Beyond T2 with three-electron density matrices: peroxynitrous acid (HOONO) with O1–H at 1.2 Å, (8e, 7o)

The model geometry is planar Cs, with these bond lengths in Å: O1–O2 1.42; N–O2 1.36; N–O3 1.17; O1–H 0.97. Angles: N–O2–O1 112°, O3–N–O2 116°, H–O1–O2 98°. Dihedrals: O3–N–O2–O1 0°, N–O2–O1–H 180°. From there O1–H is set to 1.2 Å, the pieces moving rigidly. H is the Coulomb Hamiltonian of 8 electrons in the 7 natural orbitals of a ¹A′ CASSCF/def2-SVP solution, with 12 inner orbitals (11 a′, 1 a″) kept full. This finite model is defined by its integrals in double precision, and its lower bounds say nothing about the continuum.

Orbitals (Cs labels; main atomic weights):
1 (a″): mixed π; O2 2p 86%
2 (a′): σ(N–O3); O3 2p 55%, N 2p 38%
3 (a′): σ(O1–H); O1 2p 66%, H 1s 31%
4 (a″): π(N–O3); O3 2p 60%, N 2p 37%
5 (a″): π*(N–O3); N 2p 54%, O3 2p 38%
6 (a′): σ*(O1–H); H 1s 62%, O1 2p 27%
7 (a′): σ*(N–O3); N 2p 32%, O3 2p 30%, N 2s 17%

The determinant Φ with occupations |2222000⟩ lies at −279.1193 hartree. E is H's lowest singlet eigenvalue, in millihartree (mEh) from there, and −E will be called the correlation energy. How much of the gap that the two-electron conditions leave do the four three-electron conditions close, and which of them matter?

Energy bounds are rounded outwards (lower ones down, upper ones up). The gaps and percentages that follow come from the printed numbers, and are rounded up where marked ≤.

⟨H⟩ is linear in the one- and two-electron density matrices (the moments), so its minimum under conditions that every state obeys is a lower bound, here certified in interval arithmetic. The minimizing moments are called the optimum. With annihilators a, occupations n = a†a and their total N, ⟨B†B⟩ ≥ 0 for any linear combination B of monomials aa (D), a†a† (Q) or a†a (G). For aaa (T1) or a†aa (T2), the three-electron terms cancel in ⟨B†B + BB†⟩ ≥ 0. The moments are spin-invariant, and obey the sum rules ⟨X(N − 8)⟩ = ⟨XS_z⟩ = 0 for X = 1 or a†a.

Full CI (254 ¹A′ functions) gives a state Ψ with the leading weights |2222000⟩ 0.927, |2220200⟩ 0.030, |2202020⟩ 0.023, |2121101⟩ 0.012, |2022002⟩ 0.0046, |2200220⟩ 0.00075. Ψ proves E ≤ −122.5042 and is numerically exact, so a lower bound's gap to that is its own slack. With two-electron moments alone:
conditions | E ≥ | gap | gap over −E | seconds
DQG | −125.42 | 2.9158 | 2.4% | 0.2
DQG+T1 | −123.645 | 1.1408 | 0.93% | 0.4
DQG+T1+T2 | −122.5832 | 0.0790 | 0.064% | 2.3

T1 and T2 each ask only that a sum of two squares be positive. With three-electron moments as further unknowns, each square can be held positive alone: ⟨B†B⟩ ≥ 0 for B of type aaa (D3) and a†a†a† (Q3), which add up to T1, and a†aa (E3) and a†a†a (F3), which add up to T2. The sum rules, now also with X = a†a†aa, tie the 56 electron triples to the 28 pairs. The unknowns grow from 353 to 3,871, and the new conditions are matrices of these sizes, by spatial symmetry.
operators | a′ | a″
D3, Q3, spin 1/2 | 56 | 56
D3, Q3, spin 3/2 | 16 | 19
E3, F3, spin 1/2 | 172 | 171
E3, F3, spin 3/2 | 72 | 75

Each line below adds some of them to DQG+T1+T2. An eigenvalue is the least value of a condition's mean square over B with coefficients of norm 1, and the last column has those below −10⁻⁵ of the conditions left out, at the optimum found. That optimum is uncertified. Its three-electron moments do not enter ⟨H⟩ and need not be unique, so one violated inequality can sometimes be mended at no cost, even where the whole condition cannot.
added | E ≥ | gap over −E | share of the DQG+T1+T2 gap closed | seconds | eigenvalues
D3 and Q3 | −122.5831 | 0.064% | 0.1% | 45 | E3 −0.0031, F3 −0.0032
E3 | −122.5066 | 0.0020% | 97% | 47 | Q3 −0.00025, F3 −0.00029
F3 | −122.5045 | 0.00024% | 99.6% | 51 | D3 −0.00010, E3 −0.00011
E3 and F3 | −122.5044 | ≤ 0.00017% | 99.7% | 58 | –
all four | −122.5044 | ≤ 0.00017% | 99.7% | 62 | –

With D3 and Q3, the optimum violates F3, for example on orbitals 2 [σ(N–O3)], 3 [σ(O1–H)], 4 [π(N–O3)], 5 [π*(N–O3)], 6 [σ*(O1–H)] and 7 [σ*(N–O3)]. Take B₁ = a†₆↑a†₇↑a₃↓, B₂ = a†₃↑a†₇↑a₆↓ and B₃ = a†₂↑a†₄↑a₅↓.
rounded mean of | Ψ | optimum
B₁†B₁ = n₃↓(1−n₆↑)(1−n₇↑) = n₃↓ − n₃↓n₆↑ − n₃↓n₇↑ + n₃↓n₆↑n₇↑ | 0.9639 | 0.9638
B₂†B₂ = (1−n₃↑)n₆↓(1−n₇↑) | 0.0243 | 0.0243
B₃†B₃ = (1−n₂↑)(1−n₄↑)n₅↓ | 0.0006 | 0.0002
B₁†B₂ = −(1−n₇↑)a†₃↑a†₃↓a₆↓a₆↑ | 0.1529 | 0.1529
B₁†B₃ = a†₃↓a₇↑a₆↑a†₂↑a†₄↑a₅↓ = −a†₂↑a†₃↓a†₄↑a₇↑a₆↑a₅↓ | 0.0000 | −0.0008
B₂†B₃ = a†₆↓a₇↑a₃↑a†₂↑a†₄↑a₅↓ = −a†₂↑a†₄↑a†₆↓a₇↑a₅↓a₃↑ | 0.0000 | 0.0005
For B = B₁ − 6B₂ + 5B₃, the last column gives ⟨B†B⟩ = 0.9638 + 36×0.0243 + 25×0.0002 − 12×0.1529 − 10×0.0008 − 60×0.0005 = −0.0292, against 0.0189 in Ψ. T2 lets this pass, because the optimum's ⟨BB†⟩ is about 24, which makes up for it. Imposing this 3×3 block alone gains next to nothing.

With E3, the optimum violates F3, for example on orbitals 2 [σ(N–O3)], 3 [σ(O1–H)], 4 [π(N–O3)], 6 [σ*(O1–H)] and 7 [σ*(N–O3)]. Take B₁ = a†₇↑a†₇↓a₄↓, B₂ = a†₆↑a†₆↓a₄↓, B₃ = a†₃↑a†₃↓a₄↓ and B₄ = a†₂↑a†₂↓a₄↓.
rounded mean of | Ψ | optimum
B₁†B₁ = n₄↓(1−n₇↑)(1−n₇↓) = n₄↓ − n₄↓n₇↑ − n₄↓n₇↓ + n₄↓n₇↑n₇↓ | 0.95126 | 0.95126
B₂†B₂ = n₄↓(1−n₆↑)(1−n₆↓) | 0.93859 | 0.93859
B₃†B₃ = (1−n₃↑)(1−n₃↓)n₄↓ | 0.02362 | 0.02362
B₄†B₄ = (1−n₂↑)(1−n₂↓)n₄↓ | 0.00481 | 0.00481
B₁†B₂ = n₄↓a†₆↑a†₆↓a₇↓a₇↑ | 0.00002 | 0.00002
B₁†B₃ = n₄↓a†₃↑a†₃↓a₇↓a₇↑ | −0.00009 | −0.00011
B₁†B₄ = n₄↓a†₂↑a†₂↓a₇↓a₇↑ | −0.06670 | −0.06670
B₂†B₃ = n₄↓a†₃↑a†₃↓a₆↓a₆↑ | −0.14891 | −0.14890
B₂†B₄ = n₄↓a†₂↑a†₂↓a₆↓a₆↑ | −0.00002 | 0.00001
B₃†B₄ = n₄↓a†₂↑a†₂↓a₃↓a₃↑ | 0.00001 | −0.00022
For B = B₁ + 3B₂ + 18B₃ + 14B₄, the last column gives ⟨B†B⟩ = 0.95126 + 9×0.93859 + 324×0.02362 + 196×0.00481 + 6×0.00002 − 36×0.00011 − 28×0.06670 − 108×0.14890 + 84×0.00001 − 504×0.00022 = −0.06847, against 0.04457 in Ψ. T2 lets this pass, because the optimum's ⟨BB†⟩ is about 17, which makes up for it. Imposing this 4×4 block alone gains next to nothing.

The optima can be compared with Ψ. In this selection, n with no arrow counts both spins, and S is an orbital's spin.
rounded mean of | Ψ | all four | DQG+T1+T2 | DQG
n₁ | 1.999 | 1.999 | 1.999 | 1.998
n₂ | 1.977 | 1.977 | 1.976 | 1.975
n₃ | 1.951 | 1.951 | 1.951 | 1.951
n₄ | 1.925 | 1.925 | 1.925 | 1.920
n₅ | 0.076 | 0.076 | 0.076 | 0.082
n₆ | 0.049 | 0.049 | 0.049 | 0.050
n₇ | 0.024 | 0.024 | 0.024 | 0.025
a†₅↑a†₅↓a₄↓a₄↑ | −0.172 | −0.172 | −0.172 | −0.178
a†₆↑a†₆↓a₃↓a₃↑ | −0.155 | −0.155 | −0.155 | −0.155
a†₇↑a†₇↓a₂↓a₂↑ | −0.071 | −0.071 | −0.072 | −0.076
S₂·S₇ | −0.008 | −0.008 | −0.008 | −0.009
S₄·S₅ | −0.008 | −0.008 | −0.008 | −0.007

So −122.5044 ≤ E ≤ −122.5042. The three-electron conditions close the gap to 0.0002 mEh, for 27 times the run time.